A one-dimensional complex A₂B with contact forces

The real line holds two bosons A of mass 5 and charge −1 and one particle B of mass 2 and charge 4. H = Σpᵢ²/2mᵢ + Σgᵢⱼδ(xᵢ − xⱼ) over three pairs (ħ = 1), with the charges' products g(AA) = 1 and g(AB) = −4. Is A₂B stable, and where is the bottom E of its spectrum?

Decimal bounds, including those on the margin of stability, are rounded outwards (lower ones down, upper ones up). Percentages come from the printed bounds.

A pair of reduced mass μ has the cusp exp(−κ|x|), with κ = −μg: κ(AA) = −1 × 5/2 = −5/2 and κ(AB) = 4 × 10/7 = 40/7. So AB is bound at −½ × 40/7 × 4 = −80/7.

Hall–Post: the internal kinetic energy is the sum of the pairs' relative ones with weights (mᵢ + mⱼ)/12, and each weight divides that pair's energy. Dropping the AA repulsion leaves E ≥ −2 × (80/7)/(7/12) = −1920/49 ≥ −39.1837.

Barta: E is at least the least Hψ/ψ of any positive ψ. The product ψ of the three cusps cancels every δ, and decays in each gap at the rate a = Σκ of the pairs spanning it. With vᵢ = −∂ᵢ ln ψ/mᵢ, the two orderings up to reflection have
ordering | a | v | Hψ/ψ = −Σ½mv² | probability
AAB | 45/14, 80/7 | −9/14, −23/14, 40/7 | −405/392 − 2645/392 − 1600/49 = −7925/196 | 9/25
ABA | 45/14, 45/14 | −9/14, 0, 9/14 | −405/392 − 405/392 = −405/196 | 16/25
The least value, in AAB, proves E ≥ −7925/196 ≥ −40.4337. The probabilities go as 1/Πa, halved for ABA with no separate mirror image, and averaging gives E ≤ −2223/140 ≤ −15.8785.

The v need not be a gradient. Squaring ∂ᵢ + mᵢvᵢ proves E ≥ −max Σ½mv² whenever the separation speeds of two neighbours, before and after their exchange, add up to at least −2g: −2 for AA and 8 for AB. The optimum rounds to this, with v reversed and negated in mirror images.
ordering | v | Σ½mv²
AAB | −0.38, −1.38, 4.41 | 24.5701
ABA | −2.21, 0, 2.21 | 24.4205
In AAB, for instance, AA has 2 × (−1) = −2 and AB has 5.79 + 2.21 = 8 with ABA. Hence E ≥ −24.5701.

For an upper bound, let the rate in a gap depend freely on the two groups that it separates: a = 6.4 for A–AB and 10 for B–A₂.
ordering | probability | v | Σ½mv² | contacts Σga
AAB | 0.5614 | −1.28, −0.72, 5 | 30.39 | 6.4 − 40 = −33.6
ABA | 0.4386 | −1.28, 0, 1.28 | 8.192 | −25.6 − 25.6 = −51.2
The unrounded entries give E ≤ −20.6641, and sums of 3, 8 and 24 such functions, with identical particles told apart and then symmetrized, give −21.4145, −21.6153 and −21.6472 (0.83 s).

Against E ≤ −21.6472, relative gaps are 81% for Hall–Post, 87% for Barta and 13% for the unrounded v, whose bound is −24.5275 (6 ms). Dropping the AA repulsion lowers that to −26.894. Uncertified, the optimum's multipliers (and the trial state) give probability 0.715 (0.604) to AAB and 0.285 (0.396) to ABA, while ⟨δ⟩ is 1.36 (3.11) for AA and 6.30 (5.80) for AB.

Thresholds are −80/7 for A + AB and 0 for B + A₂. So A₂B is stable, by at least 10.2186 and at most 13.0990, against A + AB.